Weighted clusters for the spin-1/2 ring-exchange model on the bilayer triangular lattice, J = (0.8, 1), K = 0.5

Spins 1/2 sit on the infinite bilayer triangular lattice. Its 2D cell has two sites (A1, A2), and A1(1,0) is A1 shifted by (1,0) cells. Each cell's seven bonds form two symmetry classes:
class 1, J₁ = 0.8: A1–A1(1,0), A1–A1(0,1), A1–A1(1,−1), A2–A2(1,0), A2–A2(0,1), A2–A2(1,−1) (in a layer, making separate nets)
class 2, J₂ = 1: A1–A2 (rungs, making dimers)
H = Σ J Sᵢ·Sⱼ + K Σ R counts each bond once, with K = 0.5 and ħ = 1. Each cell has a term R on the rings A1–A1(0,1)–A2(0,1)–A2, A1–A1(1,−1)–A2(1,−1)–A2 and A1–A1(1,0)–A2(1,0)–A2. It is the cyclic permutation of the four spins plus its inverse. Bound the ground-state energy per site, e.

Bounds are rounded outwards (lower ones down, upper ones up). Gaps and percentages come from the printed numbers.

Let c₁, c₂ be the means of ⟨S·S⟩ over each class and r that of ⟨R⟩ over the rings. Then e = 2.4 c₁ + 0.5 c₂ + 0.75 r. One bond has S·S = −3/4, 1/4 at total spin 0, 1, with levels −0.6, 0.2 in class 1; −0.75, 0.25 in class 2. R lies between −2 and 2. Term by term, e ≥ −3 × 0.6 − (1/2) × 0.75 − (3/2) × 1 = −3.6750.

Any state bounds e from above. These repeat a unit along the given cell vectors, perhaps with commuting or disjoint gates on top, so that interval arithmetic can evaluate them on the infinite lattice.
optimized unit | repeated by | e ≤
six unentangled spins | (1,1) (1,−2) | −0.4504
one 16-site and one 2-site cluster | (3,0) (0,3) | −0.8557
one 12-site cluster joined by three 4-site gates | (3,−3) (1,1) | −0.9042

For Anderson's cluster bound, spread one cell's total couplings, 4.8 for c₁, 1 for c₂ and 1.5 for r, over the matching terms in a cluster, to make an operator W. Averaged over its symmetry copies, ⟨W⟩ = 2e in the ground state, so e ≥ λ/2 for its lowest eigenvalue λ. The weights can be tuned, and other terms added with weights that cancel over equivalent places, since neither changes that average. These are six of 42 clusters tried with tuned weights, each the best trade-off of bound and simplicity in its size range, except V, picked as a weaker contrast:
I, a class-1 triangle with three of its twelve neighbours: A1, A1(1,0), A1(0,1), A2, A2(1,0), A2(0,1)
II, a square with four of its 16 neighbours: A1, A2, A2(1,0), A1(1,0), A1(0,1), A2(0,1), A1(1,−1), A2(1,−1)
III, A1 with its seven neighbours and three further sites: A1, A1(−1,0), A1(0,−1), A1(−1,1), A1(1,0), A1(0,1), A1(1,−1), A2, A2(−1,0), A2(0,−1), A2(−1,1)
IV, A1 with its seven neighbours and five further sites: A1, A1(−1,0), A1(0,−1), A1(−1,1), A1(1,0), A1(0,1), A1(1,−1), A2, A2(−1,0), A2(0,−1), A2(−1,1), A2(0,1), A2(1,−1)
V, A1 with six of its seven neighbours and six further sites: A1, A1(1,0), A1(−1,0), A1(0,1), A1(0,−1), A1(1,−1), A1(−1,1), A2(1,0), A2(−1,0), A2(0,1), A2(0,−1), A2(1,−1), A2(−1,1)
VI, a class-2 bond with its twelve neighbours: A1, A2, A1(1,0), A1(−1,0), A1(0,1), A1(0,−1), A2(1,0), A2(−1,0), A2(0,1), A2(0,−1), A1(1,−1), A1(−1,1), A2(1,−1), A2(−1,1)

The table has certified lower bounds on e, with the number of free weights in brackets. The gap is from a row's best bound to the best trial state's energy, relative to 1.0917, that state's depth below the infinite-temperature energy 0.1875.
cluster | sites | bonds by class | equal weights | tuned weights | added pair terms | added four-site terms | gap | seconds
I | 6 | 6+3 | −1.6417 | none free | none free | none free | 68% | <0.1
II | 8 | 10+4 | −1.5399 | −1.4486 (3) | −1.4239 (4) | −1.3610 (13) | 42% | 0.4
III | 11 | 17+4 | −1.5223 | −1.3125 (13) | −1.2764 (29) | not run | 34% | 0.8
IV | 13 | 21+6 | −1.3174 | −1.2027 (18) | −1.1903 (43) | not run | 26% | 5
V | 13 | 18+6 | −1.6102 | −1.5765 (2) | −1.5419 (5) | −1.3605 (75) | 42% | 13
VI | 14 | 24+7 | −1.2190 | −1.1435 (3) | −1.1435 (4) | not run | 22% | 2
On VI, tuned weights close 24% of the gap from −1.2190 and added pair terms none. The 11 sites of III beat the 13 of V by 0.0841.

Number the sites of VI from 1 to 14. Each row's terms share its weight evenly.
for | terms | equal weight | mean in a ground state of that W | tuned weight
c₁ | 1–3, 1–4, 1–5, 1–6, 1–11, 1–12, 2–7, 2–8, 2–9, 2–10, 2–13, 2–14 | 2.4 | −0.191 | 4.31
c₁ | 3–5, 3–11, 4–6, 4–12, 5–12, 6–11, 7–9, 7–13, 8–10, 8–14, 9–14, 10–13 | 2.4 | −0.125 | 0.49
c₂ | 1–2 | 1/7 | 0.097 | 0.57
c₂ | 3–7, 4–8, 5–9, 6–10, 11–13, 12–14 | 6/7 | −0.224 | 0.43
r | 1–3–7–2, 1–5–9–2, 1–11–13–2, 4–1–2–8, 6–1–2–10, 12–1–2–14 | 0.75 | −0.823 | 1.29
r | 4–6–10–8, 4–12–14–8, 5–3–7–9, 6–11–13–10, 11–3–7–13, 12–5–9–14 | 0.75 | −1.180 | 0.21
Equal weights let r be −1.180 on 4–6–10–8 but −0.823 on the equivalent 1–3–7–2. Tuning gives these two terms the weights 0.035 and 0.22, and both means become −0.924 in a mixture of the tuned W's lowest states. For total Sᶻ = 0, 1, 2, 3, 4, W's lowest levels are −2.2871, −2.2871, −2.2868, −2.0562, −1.7900, and no other sector goes below the least of them. With these rounded weights, interval Cholesky factorization proves W ≥ −2.2872, so e ≥ −1.1436. The table's −1.1435 comes from a separate certificate, with the weights tuned to seven decimals.

The best lower bound is the table's entry for VI with tuned weights, whose certificate isn't printed. So −1.1435 ≤ e ≤ −0.9042, which is 0.4538 to 0.6931 below the unentangled state's −0.4504. Diagonalizing 18 sites with periods (3,0) (0,3) gives an uncertified −1.0514.
uncertified mean | optimum of cluster VI | best trial state | difference × coefficient in e
c₁ | −0.1568 | −0.1275 | 0.0703
c₂ | −0.1486 | −0.0868 | 0.0309
r | −0.9237 | −0.7399 | 0.1379
The last column adds up to 0.2391, which differs from cluster VI's gap of 0.2393 owing to rounding.

Retuning cluster IV, without added terms, at other values of K gives these bounds, beside its uncertified means:
K | e ≥ | c₁ | c₂ | r
−0.1 | −0.7717 | −0.15 | −0.57 | 0.92
0.1 | −0.6545 | −0.19 | −0.21 | −0.67
0.3 | −0.9137 | −0.17 | −0.17 | −0.94
0.7 | −1.4990 | −0.16 | −0.16 | −0.99
0.9 | −1.7983 | −0.15 | −0.16 | −1.00
1.3 | −2.4009 | −0.15 | −0.15 | −1.01
Used as a trial state at another K, the original ground state has energy e + (1.5 r)(K − 0.5), which can't be below that row's bound. Since e ≤ −0.9042, K = 1.3 gives r ≥ (−2.4009 + 0.9042)/1.2 ≥ −1.248 and K = 0.1 gives r ≤ (−0.6545 + 0.9042)/(−0.6) ≤ −0.416.